Free energy of the Blume–Capel model on the bilayer square lattice with two types of bond

The infinite bilayer square lattice has sites A and B in each cell (x,y). With a bare letter meaning cell 0, the bonds of type 1 are the translates of A–A(1,0), A–A(0,1) and A–B; those of type 2 are the translates of B–B(1,0) and B–B(0,1). Each site has a spin σ = +1, 0 or −1. The Boltzmann weight has a factor (2/3)^(σᵢσⱼ) for each bond of type 1, (3/4)^(σᵢσⱼ) for each bond of type 2 and 10^(σᵢ²) for each site. Z sums these weights on a box of N sites with free boundaries. Bound p = lim (ln Z)/N, which is −βf per site.

Bounds are rounded outwards (lower ones down, upper ones up). Gaps and percentages come from the printed numbers, unless stated otherwise.

Label sublattices by x + y mod 2, and give the states +, 0, − independent probabilities (121/126, 1/63, 1/42) on A₀; (1/42, 1/63, 121/126) on A₁; (5/82, 1/41, 75/82) on B₀; (75/82, 1/41, 5/82) on B₁. By Gibbs–Bogoliubov, p is at least any state's entropy plus its mean log weight, here 0.26820 − 1.27678 ln(2/3) − 0.72873 ln(3/4) + 0.97987 ln 10, so p ≥ 3.2517.

Order the sites by y, then x, then letter, and write the weight as a product of one factor W per site, which depends on that site and on a few earlier ones, its shield. Summing over the last site turns its W into a number R(shield), and so on backwards, so each site multiplies Z by between min R and max R. Moving a positive factor from some sites in one W to their translates in another leaves p unchanged, and can make R more even. Each site is numbered 0, and its shield 1, 2, … is the first k of its list, but always includes those before the semicolon, with which it interacts.
A: A(−1,0), A(0,−1); A(1,−1), B(−1,0), B(0,−1), B(1,−1), A(2,−1)
B: A, B(−1,0), B(0,−1); B(1,−1), A(1,−1), B(2,−1), A(−1,0)
Shield states are listed up to reversing all spins.

With nothing moved, only the sites that interact with site 0 matter.
A: W = (2/3)^(σ₀σ₁ + σ₀σ₂) · 10^(σ₀²), so R(++) = 40/9 + 1 + 45/2 = 503/18, R(+0) = R(0+) = 20/3 + 1 + 15 = 68/3, R(+−) = R(00) = 2×10 + 1 = 21.
B: W = (2/3)^(σ₀σ₁) · (3/4)^(σ₀σ₂ + σ₀σ₃) · 10^(σ₀²), so R(+++) = 15/4 + 1 + 80/3 = 377/12, R(++0) = R(+0+) = 26, R(++−) = R(+00) = R(+−+) = 68/3, R(+0−) = R(+−0) = 761/36, R(+−−) = 9197/432, R(0++) = 1757/72, R(0+0) = R(00+) = 131/6, R(0+−) = R(000) = 2×10 + 1 = 21.
Hence 21 × 21 ≤ e^(2p) ≤ 503/18 × 377/12, and 3.044 ≤ p ≤ 3.389.

At k = 3, move factors from 1 of A to 0 of A; 2 of A to 0 of A and 1,2 of A to 0,3 of A.
A: W = (2/3)^(σ₀σ₁ + σ₀σ₂) · 10^(σ₀²) · (11/10)^(2σ₀² − σ₁² − σ₂²) · (8/7)^(σ₀σ₃ − σ₁σ₂), so R(+++) = 4.44 + 0.72 + 17.23 = 22.39, R(++0) = 24.30, R(++−) = 3.403 + 0.723 + 22.500 ≈ 26.63, R(+0+) = R(0++) = 23.73, R(+00) = R(0+0) = 24.74, R(+0−) = R(0+−) = 26.18, R(+−+) = R(+−−) = 24.01, R(+−0) = 23.80, R(00+) = 25.42, R(000) = 25.20.
B: W = (2/3)^(σ₀σ₁) · (3/4)^(σ₀σ₂ + σ₀σ₃) · 10^(σ₀²), so R(+++) = 15/4 + 1 + 80/3 = 377/12, R(++0) = R(+0+) = 26, R(++−) = R(+00) = R(+−+) = 68/3, R(+0−) = R(+−0) = 761/36, R(+−−) = 9197/432, R(0++) = 1757/72, R(0+0) = R(00+) = 131/6, R(0+−) = R(000) = 2×10 + 1 = 21.
Hence, rounding outwards, 22.39 × 21 ≤ e^(2p) ≤ 26.63 × 377/12, and 3.076 ≤ p ≤ 3.365.

Next, arbitrary moved factors are optimized for each side separately, the lower one by a local search. The upper bound is then the Markov entropy decomposition, which replaces the entropy per site by that of a site given its shield. Gaps are relative to Δ = p − 2.6337, the gain over uniformly random states, which is 0.632 at the midpoint of the best bounds.
k | shield states | p ≥ | p ≤ | gap/Δ | time
2 | 19 | 3.050 | 3.379 | 52% | 0.08 s
3 | 28 | 3.104 | 3.350 | 39% | 0.1 s
4 | 82 | 3.114 | 3.316 | 32% | 0.1 s
5 | 244 | 3.171 | 3.287 | 18% | 0.3 s
6 | 730 | 3.175 | 3.283 | 17% | 0.6 s
7 | 2,188 | 3.175 | 3.279 | 16% | 2 s

Adding B(0,−1) for A and A(1,−1) for B at k = 5 divides the gap by 1.7, while adding A(2,−1) for A and A(−1,0) for B at k = 7 removes 3.7% of it. No lower bound in the table beats the product state's, so the result is 3.2517 ≤ p ≤ 3.279. The Bethe approximation, 3.2602, is not excluded by the bounds. At k = 5, the upper bound is 3.389 with nothing moved, 3.379 with one-site factors, 3.289 with pairs, 3.288 with triples and 3.287 with four-site factors, as with all factors. Leaving one site that doesn't interact with site 0 out of a k = 5 shield raises the unrounded upper bound by these shares of Δ: for A, A(1,−1) 3.5%, B(−1,0) 6.1%, B(0,−1) 2.7%; for B, B(1,−1) 1.3%, A(1,−1) 1.5%.

The local distribution that attains the k = 7 upper bound has, uncertified, ⟨σᵢσⱼ⟩ = −0.715 on type 1, ⟨σᵢσⱼ⟩ = −0.628 on type 2 and ⟨σᵢ²⟩ = 0.976, against −0.851, −0.729 and 0.980 in the product state.